Seven quantum particles joined as a network of 12 bonds: bounds from springs

Seven distinguishable particles of mass 1, except that number 3 has mass 2, move in the three-dimensional continuum at zero total momentum. They are bonded along 12, 13, 14, 24, 25, 26, 27, 34, 35, 36, 46, 57, and H = Σpᵢ²/2mᵢ + Σ_bonds v(r), with ħ = 1. Bound the ground-state energy E for v = −1/r and v = r^(3/2).

Bounds are rounded outwards (lower ones down, upper ones up), and the constants in their formulas in the safe direction. Percentages come from the printed numbers.

If the kinetic energy is at least Σap², with each p conjugate to its bond, then E is at least the sum of the lowest levels e(a) of ap² + v. The naive split divides each particle's 1/2m equally among its bonds. Any springs kr²/2 on the bonds give a split that wastes nothing: if their ground state has ⟨r²⟩ = (3/2)D on a bond, then a = kD²/2 and p = Σₗ⟨rₗ·r⟩pₗ/⟨r²⟩ (optimized Hall–Post). In the tables D, a and e are rounded down in turn, and sums count each bond of a row. For k = 1 the normal modes' z = ω² solve (z − 3)(z − 5)(2z⁴ − 28z³ + 134z² − 259z + 168) = 0, and are 1.36, 2.63, 3, 3.76, 5, 6.26, so Σω = ΣD ≈ 11.2.
bonds | naive a | D | a
12, 26 | 1/6 + 1/10 = 4/15 | 0.955158 | 0.456163
13, 36 | 1/6 + 1/16 = 11/48 | 0.846964 | 0.358674
14, 46 | 1/6 + 1/8 = 7/24 | 0.959495 | 0.460315
24 | 1/10 + 1/8 = 9/40 | 0.890090 | 0.396130
25 | 1/10 + 1/6 = 4/15 | 0.950208 | 0.451447
27 | 1/10 + 1/4 = 7/20 | 1.057145 | 0.558777
34 | 1/16 + 1/8 = 3/16 | 0.781895 | 0.305679
35 | 1/16 + 1/6 = 11/48 | 0.894585 | 0.400141
57 | 1/6 + 1/4 = 5/12 | 1.097570 | 0.602329

For v = −1/r, scaling gives e(a) = −0.25/a. The best springs obey k ∝ 1/D^(3/2), solved by iteration (0.06 s) and rounded.
bond | naive e | e at k = 1 | tuned k | D | a | e
12 (×2) | −0.9375 | −0.5481 | 0.61 | 1.1920 | 0.4333 | −0.5770
13 (×2) | −1.0910 | −0.6971 | 0.83 | 0.9698 | 0.3903 | −0.6406
14 (×2) | −0.8572 | −0.5432 | 0.66 | 1.1371 | 0.4266 | −0.5861
24 | −1.1112 | −0.6312 | 0.7 | 1.0856 | 0.4124 | −0.6063
25 | −0.9375 | −0.5538 | 0.54 | 1.2977 | 0.4546 | −0.5500
27 | −0.7143 | −0.4475 | 0.36 | 1.6861 | 0.5117 | −0.4886
34 | −1.3334 | −0.8179 | 1 | 0.8585 | 0.3685 | −0.6785
35 | −1.0910 | −0.6248 | 0.66 | 1.1353 | 0.4253 | −0.5879
57 | −0.6000 | −0.4151 | 0.34 | 1.7726 | 0.5341 | −0.4681
Summing over bonds gives E ≥ −11.5588 (naive), −7.0671 (k = 1) and −6.9868 (tuned k). Parabolas α + 0.219 kr²/2 that touch v lie above it, so envelope theory gives Σα + (3/2)Σω ≤ −9.3120 + 13.2655 × √0.219, and E ≤ −3.1040. A Gaussian with variances sD has ⟨H⟩ ≤ 3.3164/s − 8.8682/√s, so E ≤ −5.9284 at s = 0.559. Write it as exp(−ρ²/4s). Any function of this hyperradius ρ sees at most −0.73698∇² − 36.031/ρ in 18 dimensions, the operator that reproduces those terms, so E ≤ −6.0953.
Thus −6.9868 ≤ E ≤ −6.0953. Relative to the best upper bound, the three splits fall short by 90%, 16% and 15%, and the envelope misses by 49%. Tuning the springs closes 8% of the gap left at k = 1.

For v = r^(3/2), scaling gives e(a) ≥ 2.70809 a^(3/7). The best springs obey k ∝ 1/D^(1/4), solved by iteration (0.06 s) and rounded.
bond | naive e | e at k = 1 | tuned k | D | a | e
12 (×2) | 1.536 | 1.934513 | 0.95 | 0.977308 | 0.453687 | 1.930006
13 (×2) | 1.440 | 1.745099 | 0.98 | 0.859793 | 0.362229 | 1.752491
14 (×2) | 1.597 | 1.942039 | 0.95 | 0.978815 | 0.455087 | 1.932556
24 | 1.428 | 1.820991 | 0.97 | 0.907697 | 0.399598 | 1.827806
25 | 1.536 | 1.925916 | 0.95 | 0.977307 | 0.453686 | 1.930004
27 | 1.726 | 2.110263 | 0.92 | 1.099289 | 0.555880 | 2.105567
34 | 1.321 | 1.629531 | 1 | 0.790443 | 0.312400 | 1.644790
35 | 1.440 | 1.828870 | 0.96 | 0.914672 | 0.401579 | 1.831684
57 | 1.860 | 2.179245 | 0.91 | 1.144070 | 0.595547 | 2.168695
Summing over bonds gives E ≥ 18.457 (naive), 22.738118 (k = 1) and 22.738652 (tuned k). Parabolas α + 1.51 kr²/2 that touch v lie above it, so envelope theory gives Σα + (3/2)Σω ≤ 3.381 + 16.398 × √1.51, and E ≤ 23.532. A Gaussian with variances sD has ⟨H⟩ ≤ 4.09940/s + 24.9112 s^(3/4), so E ≤ 22.758 at s = 0.42. Functions of its hyperradius see at most −0.910978∇² + 2.88019 ρ^(3/2) in 18 dimensions, so E ≤ 22.753.
Thus 22.738652 ≤ E ≤ 22.753. Relative to the best upper bound, the three splits fall short by 19%, 0.065% and 0.063%, and the envelope misses by 3.4%. Tuning the springs closes 4% of the gap left at k = 1.